Error bounds on the C1–C2 π bond order in 2-fluoroaniline

2-Fluoroaniline, C₆H₆FN, is the planar ring C(NH₂)–C(F)–CH–CH–CH–CH, numbered 1 to 6 in that order, with N7 on C1 and F8 on C2. The ring atoms lie on a circle in the yz plane, with z pointing from its centre to C1 and numbers increasing from +z towards +y, and outside bonds are radial (120° angles within substituents). It has C1–C2 = 1.40, C2–C3 = 1.39, C3–C4 = 1.40, C4–C5 = 1.40, C5–C6 = 1.40, C6–C1 = 1.41, C1–N7 = 1.38, C2–F8 = 1.35, N–H = 1.01 and C–H = 1.09 Å. Ĥ is the Coulomb Hamiltonian of 10 π electrons (48 more are frozen) in 8 orbitals: π₁² π₂² π₃² π₄² π₅² of Hartree–Fock (RHF) in cc-pVDZ, and the 3 virtual π combinations closest to the STO-3G space. Its rounded integrals define a finite-basis problem, not the continuum one. Energies are in mEh, with totals counted from E(RHF) = −384.608 Eh. The Fock levels are π₁ −688 (84% on F8), π₂ −531, π₃ −447 (40% on N7), π₄ −337 (28% on C6), π₅ −287 (27% on C4), π₆ 234 (29% on C3), π₇ 252 (34% on C1) and π₈ 464. Percentages are uncertified weights of orbitals on atoms and, below, of vectors in excitations i → a of the RHF determinant (only the largest are listed).

ψ is the lowest of 1176 ¹A′ states (in Cs), and A is the C1–C2 π bond order, ½(u†v + v†u) summed over spin, for their atomic p_x orbitals u and v. Operators are projected on these states. Atomic orbitals are the valence STO-3G functions, projected on the active orbitals and Löwdin-orthogonalized. Enclose ⟨A⟩ in ψ from the means E, a and standard deviations σ, Δ of Ĥ, A in trial states φ: configuration interaction truncated by excitation rank. A sharp floor under the second level may be used. Bounds are rounded outwards. Widths are taken from the printed bounds; other table entries, intermediate steps and diagnostics use unrounded values.

As an exception, ratios quoted in the text come from the printed numbers. Bounds on sin θ are rounded up, and the worst-case cos θ down.

The one-electron matrix of A has the rounded eigenvalues −0.5, 0 (×6), 0.5. Filling the unrounded ones from either end with 5 pairs gives A₋ = −1 ≤ A ≤ A₊ = 1. Shell by shell, RHF gives 2×0.0429 (π₁) + 2×0.1390 (π₂) − 2×0.0237 (π₃) − 2×0.0061 (π₄) + 2×0.1479 (π₅) ≈ 0.600. The determinant's Δ² = 2×0.131² (π₂ → π₆) + 2×0.130² (π₄ → π₇) + 2×0.104² (π₅ → π₆) + 2×0.0970² (π₄ → π₈) + 2×0.0856² (π₁ → π₇) + 2×0.0674² (π₃ → π₇) + … ≈ 0.402², and its σ² = 228² is 15% π₄ π₅ → π₆ π₇, 12% π₄² → π₆² and 8.4% π₅² → π₇². The second ¹A′ level (49% π₅ → π₆), rounded down, is β = 170. A verified Cholesky factorization of Ĥ − β plus a rank-one term proves that only ψ lies below it (this step needs the whole matrix, and is not timed below).

Write ψ = φ cos θ + χ sin θ, with χ ⊥ φ. Any admixture of levels above β adds to the spread of φ's energy, so (Temple, Eckart) tan θ ≤ σ/(β − E), which for CISD is 73.06/(170 + 62.0): at worst, sin θ = 0.301 and cos θ = 0.9536. If B ⪰ 0 has mean b in φ, Cauchy–Schwarz gives ⟨B⟩ ≥ ⟨ψ|B|φ⟩²/b ≥ (b cos θ − Δ sin θ)²/b for a positive bracket (Weinhold). Here a = 0.575 and Δ = 0.4572. For B = A + 1 the bracket is 1.575×0.9536 − 0.4572×0.301 = 1.364, so ⟨A⟩ ≥ −1 + 1.364²/1.575 ≈ 0.18. For B = 1 − A the bracket is 0.425×0.9536 − 0.4572×0.301 = 0.268, so ⟨A⟩ ≤ 1 − 0.268²/0.425 ≈ 0.84.

The same steps for each trial state, with the milliseconds taken to find it, give:
φ | dimension | ms | E | σ | a | Δ | sin θ ≤ | lower | upper
RHF | 1 | <0.1 | 0.0 | 228 | 0.600 | 0.402 | 0.803 | −0.75 | A₊
CISD | 136 | 1 | −62.0 | 73.1 | 0.575 | 0.457 | 0.301 | 0.18 | 0.84
CISDT | 466 | 13 | −62.9 | 65.8 | 0.575 | 0.460 | 0.272 | 0.22 | 0.82
CISDTQ | 901 | 83 | −65.8 | 8.83 | 0.571 | 0.467 | 0.0375 | 0.534 | 0.606
CISDTQ5 | 1126 | 150 | −65.8 | 8.27 | 0.571 | 0.467 | 0.0351 | 0.536 | 0.604

Every interval contains the RHF value, 0.6002, so the direction of the correlation shift is not decided. The width at CISDTQ5 is 2.3 times 0.0293, the distance from RHF's 0.6002 to the uncertified true 0.5709.

Diagonalization (uncertified) gives E₀ = −65.80 and ⟨A⟩ = 0.5709, and locates the slack. For some of the trial states, the table compares the bound on sin θ that an exact E₀ would allow with the true value, and then shows what the error χ is made of and how much it changes ⟨A⟩:
φ | E − E₀ | Eckart's √((E − E₀)/(β − E₀)) | true sin θ | χ | unsigned cosine of χ and (A − a)φ | linear term, sin 2θ ⟨χ, Aφ⟩ | ⟨A⟩ − a
CISD | 3.8 | 0.13 | 0.057 | 62% quadruples | 0.043 | −0.0022 | −0.0042
CISDT | 2.9 | 0.12 | 0.047 | 90% quadruples | 0.051 | −0.0022 | −0.0037
CISDTQ | 0.031 | 0.012 | 0.0036 | 82% 6-fold excitations | 0.012 | −3.9×10⁻⁵ | −5.4×10⁻⁵
CISDTQ5 | 0.027 | 0.011 | 0.0033 | 98% 6-fold excitations | 0.016 | −4.8×10⁻⁵ | −6.1×10⁻⁵

At CISDT, the bound on sin θ is 5.8 times the truth: it allows for an error only 236 above E₀, while the root-mean-square excitation is 1390. For CISDT, (A − a)φ is 78% singles and χ mainly quadruples, and taking the two as parallel overstates the linear term 20-fold.

With CISDTQ5's sin θ ≤ 0.0351, the same quantity at some other places is bounded too:
place | range | RHF | a | Δ | lower | upper
C2–C3 | [−1, 1] | 0.664 | 0.627 | 0.460 | 0.592 | 0.659
C3–C4 | [−1, 1] | 0.655 | 0.620 | 0.465 | 0.585 | 0.653
C4–C5 | [−1, 1] | 0.662 | 0.627 | 0.463 | 0.593 | 0.660
C5–C6 | [−1, 1] | 0.675 | 0.638 | 0.460 | 0.603 | 0.670
C6–C1 | [−1, 1] | 0.615 | 0.586 | 0.465 | 0.551 | 0.619
C1–N7 | [−1, 1] | 0.381 | 0.371 | 0.455 | 0.337 | 0.404
C2–F8 | [−1, 1] | 0.21 | 0.213 | 0.457 | 0.179 | 0.246

This proves the order C2–F8 < C1–N7 < {C1–C2, C6–C1, C3–C4, C2–C3, C4–C5, C5–C6}.